Completing the square for He₂H₃⁶⁺ as a centred trigonal pyramid

Nucleus 1 (charge 2) is at (0,0,0); nuclei 2–4 (charge 1) are at height z = 0, 1.5 from the z axis, at azimuths 0°, 120° and 240°; nucleus 5 (charge 2) is at (0,0,0.9). They are held fixed. An electron in ℝ³, at distances r₁, …, r₅ from them, has H = −½Δ − 2/r₁ − 1/r₂ − 1/r₃ − 1/r₄ − 2/r₅ in atomic units. We bound its ground energy E from below by an inequality that holds point by point.

Bounds are rounded outwards (lower ones down, upper ones up), and the proved floor on W also leaves a small margin. Gaps, and the percentages of them closed, come from the printed numbers.

For any real vector field F, ‖∇ψ + Fψ‖² ≥ 0 shows that E is at least the infimum of W = V + ½div F − ½|F|², V being H's potential. With unit vectors uᵢ pointing away from the nuclei, div uᵢ = 2/rᵢ. So F = 2u₁ + u₂ + u₃ + u₄ + 2u₅ cancels V exactly, but reaches |F| = 7 far away and proves only E ≥ −24.5.

The point group C₃v makes the sites within {2–4} equivalent. The distances are
site | to 1 | to 2 | to 3 | to 4 | to 5
1 | 0 | 1.5 | 1.5 | 1.5 | 0.9
2 | 1.5 | 0 | 2.60 | 2.60 | 1.75
5 | 0.9 | 1.75 | 1.75 | 1.75 | 0

Keep those cusps but let F = Σ fᵢuᵢ weaken with tᵢ = rᵢ/(rᵢ + 1.5). Then V + ½div F = Σ [(fᵢ − Zᵢ)/rᵢ + ½uᵢ·∇fᵢ], Zᵢ being the charges. Tuning the coefficients, and then searching among round ones nearby, gives
f₁ = 2 − 1.5t₁ − 1.5t₁² + t₁(t₂+t₃+t₄) + 5.5t₁t₅,
f₂ = 1 − 2.5t₂ − 3.5t₂² − 0.5t₂t₁ + t₂(t₃+t₄) + t₂t₅,
f₅ = 2 − 2t₅ − 4t₅² + 7.5t₅t₁ − 0.5t₅(t₂+t₃+t₄),
and the others by symmetry. Far away every t is 1, so Σ fᵢ = 7.5 + 3×(−2.5) + 2 = 2 and W = −2. At some nearer points, in floating point, with W from the two rounded columns before it:
point | all tᵢ | all fᵢ | V + ½div F | ½F² | W
centroid | 0.11 0.50 0.50 0.50 0.32 | 2.17 −0.50 −0.50 −0.50 0.95 | −5.840 | 0.551 | −6.391
midway 1–5 | 0.23 0.51 0.51 0.51 0.23 | 2.22 −0.61 −0.61 −0.61 1.55 | −6.018 | 0.011 | −6.029
midway 1–2 | 0.33 0.33 0.57 0.57 0.44 | 2.63 0.25 −0.89 −0.89 1.13 | −3.894 | 1.917 | −5.811
midway 2–5 | 0.37 0.37 0.58 0.58 0.37 | 2.55 0.10 −0.95 −0.95 1.46 | −4.135 | 1.928 | −6.063
midway 2–3 | 0.33 0.46 0.46 0.60 0.44 | 2.65 −0.29 −0.29 −1.04 1.11 | −3.761 | 3.059 | −6.820
At a nucleus W stays finite, but can depend on the direction of approach: −6.70 ± 0.12 at 1, −4.97 ± 1.55 at 2 and −6.83 ± 0.02 at 5. The lowest value that a search finds is −6.940, at the distances 0.90, 1.6, 1.6, 2.0, 0.28 from the nuclei. Points prove nothing between them, so interval arithmetic covers space, up to symmetry, with about 40000 boxes, and proves W ≥ −6.95 in all of them and beyond. Hence E ≥ −6.95.

W is concave in the coefficients, so tuning them is a convex problem. The proved floors below come from unrounded coefficients, tuned with a penalty on their size and a margin far away to spare boxes; the last column is the optimum without those, on sample points and uncertified. If ten million boxes give no proof, the penalty is raised, and the table counts only the last try. Gaps are measured from the top of −6.5306 ≤ E ≤ −6.5208, which 16 Sturmian shells give in 2.6 s.
terms in fᵢ | coefficients | E ≥ | gap/(−E) | boxes | time | optimum
tᵢ | 3 | −9.52 | 46% | 4000 | 0.7 s | −9.43
up to tᵢ² | 6 | −8.61 | 32% | 70000 | 0.7 s | −8.56
up to tᵢ⁴ | 12 | −7.4 | 13% | 900000 | 2.5 s | −7.36
up to tᵢ², tᵢtⱼ | 13 | −6.68 | 2.4% | 800000 | 5.7 s | −6.67
up to tᵢ³, tᵢtⱼ | 16 | −6.67 | 2.3% | 1000000 | 8.2 s | −6.66
up to tᵢ⁴, tᵢtⱼ, tᵢ²tⱼ, tᵢtⱼ² | 33 | −6.599 | 1.2% | 2000000 | 10 s | −6.549

From the optimum −8.56, two more powers of tᵢ close 59% of the gap, and the products tᵢtⱼ instead close 93%. Leaving out one product and its symmetric partners lowers the optimum −6.67 to −7.05 for t₁t₅ (0.9 apart), −6.78 for t₁t₂ (1.5 apart), −6.74 for t₂t₃ (2.60 apart) and −6.73 for t₂t₅ (1.75 apart).